Ising chain, with J₁, J₂, J₃, J₄, K, L and h

An infinite chain has spins σ = ±1. The energy is the sum over i of w = J₁σᵢ₋₁σᵢ + J₂σᵢ₋₂σᵢ + J₃σᵢ₋₃σᵢ + J₄σᵢ₋₄σᵢ + Kσᵢ₋₂σᵢ₋₁σᵢ + Lσᵢ₋₃σᵢ₋₂σᵢ₋₁σᵢ − hσᵢ. Bound the least energy per site, E₀, over all sequences, for (J₁, J₂, J₃, J₄, K, L, h) = (−6, 7, 5, 6, −1, 1, 23), (9, 5, 3, 7, −6, 4, 11) and (2, −1, 3, 1, 1, 2, 2).

A sequence is a walk v → v′ on 16 states, the last four symbols, and w(x) is the cost of appending x. For any function u, u(v′) − u(v) telescopes, so E₀ ≥ min [w + u(v′) − u(v)] over all steps. Any cycle's mean cost is an upper bound, and the best u reaches the minimum mean cycle.

For (−6, 7, 5, 6, −1, 1, 23), no step is cheaper than appending + to −−−+, so E₀ ≥ −6 − 7 − 5 − 6 + 1 + 1 − 23 = −45. Howard's policy iteration chooses one step p from each state, at first the cheapest. It keeps the best cycle, reroutes the states that miss it, and solves u(v) = w − (cycle mean) + u(v′) along p. The next round takes the steps of least w + u(v′). The table gives each round's p, after rerouting, and its u.

v | w(+) | w(−) | p₁ | u₁ | p₂ | u₂ | p₃ | u₃
++++ | −11 | 11 | + | 0 | − | 114/5 | − | 0
+++− | 1 | −1 | − | −50 | − | 0 | − | −80/3
++−+ | −25 | 25 | + | −38 | + | 52/5 | + | −24
++−− | −13 | 13 | + | −60 | + | −54/5 | + | −124/3
+−++ | −23 | 23 | + | −24 | + | 118/5 | + | −44/3
+−+− | −7 | 7 | + | −46 | − | −4 | − | −92/3
+−−+ | −33 | 33 | + | −58 | + | −48/5 | + | −44
+−−− | −25 | 25 | + | −84 | + | −174/5 | + | −196/3
−+++ | −23 | 23 | + | −12 | − | 174/5 | + | −22/3
−++− | −11 | 11 | + | −38 | + | 56/5 | + | −58/3
−+−+ | −37 | 37 | + | −50 | + | −8/5 | + | −36
−+−− | −25 | 25 | + | −72 | + | −114/5 | + | −160/3
−−++ | −35 | 35 | + | −36 | + | 58/5 | + | −80/3
−−+− | −19 | 19 | + | −58 | + | −44/5 | + | −118/3
−−−+ | −45 | 45 | + | −70 | + | −108/5 | + | −56
−−−− | −37 | 37 | + | −96 | + | −234/5 | + | −232/3

Gaps are relative to the full range of the energy per site, from the minimum to the maximum mean cycle, 158/3.
Round 1: repeating (+) gives E₀ ≤ −11. The worst step, ++++ → +++−, gives E₀ ≥ 11 − 50 = −39, a gap of 53%.
Round 2: repeating (−+++−) gives E₀ ≤ −59/5. The worst step, −+++ → ++++, gives E₀ ≥ −23 + 114/5 − 174/5 = −35, a gap of 44%.
Round 3: repeating (−−++++) gives E₀ ≤ −47/3. Take u = u₃. Then no excess Δ = w + u(v′) − u(v) + 47/3 is negative:

v | u | Δ(+) | Δ(−)
++++ | 0 | 14/3 | 0
+++− | −80/3 | 58/3 | 0
++−+ | −24 | 0 | 34
++−− | −124/3 | 0 | 14/3
+−++ | −44/3 | 0 | 34
+−+− | −92/3 | 10/3 | 0
+−−+ | −44 | 0 | 160/3
+−−− | −196/3 | 0 | 86/3
−+++ | −22/3 | 0 | 58/3
−++− | −58/3 | 0 | 14/3
−+−+ | −36 | 0 | 58
−+−− | −160/3 | 0 | 86/3
−−++ | −80/3 | 0 | 58
−−+− | −118/3 | 0 | 62/3
−−−+ | −56 | 0 | 232/3
−−−− | −232/3 | 0 | 158/3

Δ vanishes along ++−− → +−−+ → −−++ → −+++ → ++++ → +++− → ++−−, which repeats (++++−−), so E₀ = (J₁ − J₂ − J₃ − J₄ + K + L − h)/3 = −47/3. No other cycle ties. A cheapest fault, …(++++−−) +++++−− (++++−−)…, pays 14/3 on ++++ → ++++. Now vary L alone. As E₀ is concave, certificates at the crossings and limits (not shown) prove the whole table.

a ground state | E₀ | range
(+) | L − 12 | L ≤ −6
(++++−−) | (L − 48)/3 | −6 ≤ L ≤ 12/5
(++++−−−) | (−104 − L)/7 | 12/5 ≤ L ≤ 8
(++++−) | (−56 − 3L)/5 | 8 ≤ L ≤ 31/2
(+++−) | −5 − L | L ≥ 31/2

For (9, 5, 3, 7, −6, 4, 11), no step is cheaper than appending + to −−−−, so E₀ ≥ −9 − 5 − 3 − 7 − 6 − 4 − 11 = −45.

v | w(+) | w(−) | p₁ | u₁ | p₂ | u₂ | p₃ | u₃
++++ | 11 | −11 | − | 0 | − | −2 | − | 6
+++− | −3 | 3 | + | 6 | − | 4/3 | + | 7
++−+ | 5 | −5 | − | 4 | − | −12 | − | 0
++−− | −17 | 17 | + | −24 | + | −28/3 | + | −2
+−++ | −3 | 3 | + | 4 | − | −32/3 | − | 6
+−+− | −1 | 1 | + | 4 | − | −44/3 | − | −5
+−−+ | 7 | −7 | − | −12 | − | 0 | − | 5
+−−− | −31 | 31 | + | −38 | + | −88/3 | + | −12
−+++ | −3 | 3 | + | 2 | + | 8/3 | + | 13
−++− | −17 | 17 | + | −8 | + | −64/3 | + | −7
−+−+ | −9 | 9 | + | 0 | + | −12 | + | 7
−+−− | −31 | 31 | + | −38 | + | −70/3 | + | −16
−−++ | −17 | 17 | + | −10 | + | −20/3 | + | 6
−−+− | −15 | 15 | + | −10 | − | −2/3 | + | 2
−−−+ | −7 | 7 | + | −12 | + | −6 | + | 9
−−−− | −45 | 45 | + | −52 | + | −130/3 | + | −26

Gaps are relative to the full range, 55.
Round 1: repeating (−+−++++) gives E₀ ≤ −5. The worst step, +−+− → −+−−, gives E₀ ≥ 1 − 38 − 4 = −41, a gap of 65%.
Round 2: repeating (−−+) gives E₀ ≤ −23/3. The worst step, −−+− → −+−+, gives E₀ ≥ −15 − 12 + 2/3 = −79/3, a gap of 34%.
Round 3: repeating (−−+−++−+) gives E₀ ≤ −10. Take u = u₃. Then no excess Δ = w + u(v′) − u(v) + 10 is negative:

v | u | Δ(+) | Δ(−)
++++ | 6 | 21 | 0
+++− | 7 | 0 | 4
++−+ | 0 | 21 | 0
++−− | −2 | 0 | 17
+−++ | 6 | 14 | 0
+−+− | −5 | 21 | 0
+−−+ | 5 | 18 | 0
+−−− | −12 | 0 | 27
−+++ | 13 | 0 | 7
−++− | −7 | 0 | 32
−+−+ | 7 | 0 | 7
−+−− | −16 | 0 | 45
−−++ | 6 | 0 | 14
−−+− | 2 | 0 | 7
−−−+ | 9 | 0 | 10
−−−− | −26 | 0 | 55

Δ vanishes along −−+− → −+−+ → +−++ → −++− → ++−+ → +−+− → −+−− → +−−+ → −−+−, which repeats (++−+−−+−), so E₀ = (J₃ − J₁ − 2J₄)/2 = −10. No other cycle ties. A cheapest fault, …(++−+−−+−) −+− (++−+−−+−)…, pays 7 on −−+− → −+−−. Now vary h ≥ 0 alone.

a ground state | E₀ | range
(+−−) | (h − 34)/3 | 0 ≤ h ≤ 4
(++−+−−+−) | −10 | 4 ≤ h ≤ 18
(++++−+−−+−) | (−32 − h)/5 | 18 ≤ h ≤ 25
(++++−) | (18 − 3h)/5 | 25 ≤ h ≤ 46
(+) | 22 − h | h ≥ 46

For (2, −1, 3, 1, 1, 2, 2), no step is cheaper than appending + to −−+−, so E₀ ≥ −2 − 1 − 3 − 1 − 1 + 2 − 2 = −8.

v | w(+) | w(−) | p₁ | u₁
++++ | 6 | −6 | − | −8/3
+++− | −4 | 4 | + | 0
++−+ | 2 | −2 | − | 2/3
++−− | 4 | −4 | − | −16/3
+−++ | −4 | 4 | + | −4/3
+−+− | −6 | 6 | + | −2/3
+−−+ | 0 | 0 | + | 0
+−−− | −6 | 6 | + | −14/3
−+++ | 4 | −4 | − | −2/3
−++− | −6 | 6 | + | −2
−+−+ | 0 | 0 | + | 2
−+−− | 2 | −2 | − | −10/3
−−++ | −6 | 6 | + | −10/3
−−+− | −8 | 8 | + | −8/3
−−−+ | −2 | 2 | + | −2
−−−− | −8 | 8 | + | −20/3

Round 1: repeating (+−+++−) gives E₀ ≤ −10/3. Take u = u₁. Then no excess Δ = w + u(v′) − u(v) + 10/3 is negative:

v | u | Δ(+) | Δ(−)
++++ | −8/3 | 28/3 | 0
+++− | 0 | 0 | 2
++−+ | 2/3 | 10/3 | 0
++−− | −16/3 | 38/3 | 0
+−++ | −4/3 | 0 | 20/3
+−+− | −2/3 | 0 | 20/3
+−−+ | 0 | 0 | 2/3
+−−− | −14/3 | 0 | 22/3
−+++ | −2/3 | 16/3 | 0
−++− | −2 | 0 | 6
−+−+ | 2 | 0 | 2/3
−+−− | −10/3 | 26/3 | 0
−−++ | −10/3 | 0 | 32/3
−−+− | −8/3 | 0 | 32/3
−−−+ | −2 | 0 | 14/3
−−−− | −20/3 | 0 | 34/3

Δ vanishes along +−+− → −+−+ → +−++ → −+++ → +++− → ++−+ → +−+−, which repeats (+++−+−), so E₀ = (J₂ + J₄ − J₁ − J₃ − K − L − h)/3 = −10/3. No other cycle ties. A cheapest fault, …(+++−+−) +− (+++−+−)…, pays 2/3 on −+−+ → +−+−. Now vary J₄ alone.

a ground state | E₀ | range
(+−) | J₄ − 4 | J₄ ≤ 1/2
(+++−+−) | (J₄ − 11)/3 | 1/2 ≤ J₄ ≤ 3/2
(+++−−−) | (−8 − J₄)/3 | 3/2 ≤ J₄ ≤ 23/8
(++++−−−) | (−11 − 5J₄)/7 | 23/8 ≤ J₄ ≤ 15/4
(++++−−−−) | (−1 − 2J₄)/2 | J₄ ≥ 15/4